Keeping one direction of a positive remainder for a quartic single well

A particle on the line has H = −d²/dx² + V with V = 9x⁴ + x (ħ²/2m = 1). E₀ is its lowest energy. Compare V with a solvable potential, then improve that bound by the Cauchy–Schwarz inequality.

Bounds are rounded outwards (lower ones down, upper ones up). Percentages come from the rounded numbers as printed.

With the harmonic potential V₀ = 9x², H₀ has levels eₙ = 3(2n + 1). It has φ = e^(−3x²/2) at energy e₀ = 3 and a gap Δ = 6 above it. The remainder P = V − V₀ + 99/32 is nonnegative,
  V − V₀ + 99/32 = 9x⁴ − 9x² + x + 99/32 = 9(x² − 11/20)² + (9/10)(x + 5/9)² + 673/7200 ≥ 0
and dropping it gives E₀ ≥ 3 − 99/32 = −3/32.

Keep instead P ≥ |Pφ⟩⟨Pφ|/⟨P⟩ and H₀ ≥ e₀ + Δ(1 − |φ⟩⟨φ|). Their sum exceeds e₀ by at least the lower eigenvalue δ of a 2 × 2 matrix on the span of φ and Pφ, with trace Δ + ⟨P²⟩/⟨P⟩ and determinant Δ⟨P⟩. Averaging over the normalized φ², x is Gaussian with mean 0 and variance 1/6, so ⟨x⟩ = 0, ⟨x²⟩ = 1/6, ⟨x³⟩ = 0, ⟨x⁴⟩ = 1/12, ⟨x⁵⟩ = 0, ⟨x⁶⟩ = 5/72 and ⟨x⁸⟩ = 35/432. Then
  ⟨P⟩ = ⟨9x⁴ − 9x² + x + 99/32⟩ = 3/4 − 3/2 + 99/32 = 75/32
  ⟨P²⟩ = ⟨81x⁸ − 162x⁶ + 18x⁵ + 2187x⁴/16 − 18x³ − 875x²/16 + 99x/16 + 9801/1024⟩ = 105/16 − 45/4 + 729/64 − 875/96 + 9801/1024 = 21995/3072
  trace = 6 + (21995/3072)/(75/32) = 13039/1440 and determinant = 225/16
so E₀ ≥ −3/32 + δ = −3/32 + 13039/2880 − √((13039/2880)² − 225/16) > 1.89. From above, φ itself gives E₀ ≤ −3/32 + 75/32 = 9/4 = 2.25.

So 1.89 ≤ E₀ ≤ 2.25, a gap of 15% of the zero-point energy (2.40). Numerically (uncertified) E₀ ≈ 2.175. On the same scale the lower bounds −0.10 and 1.89 miss it by 95% and 12%, and the upper by 3.1%. The projection recovers 87% of what dropping P lost.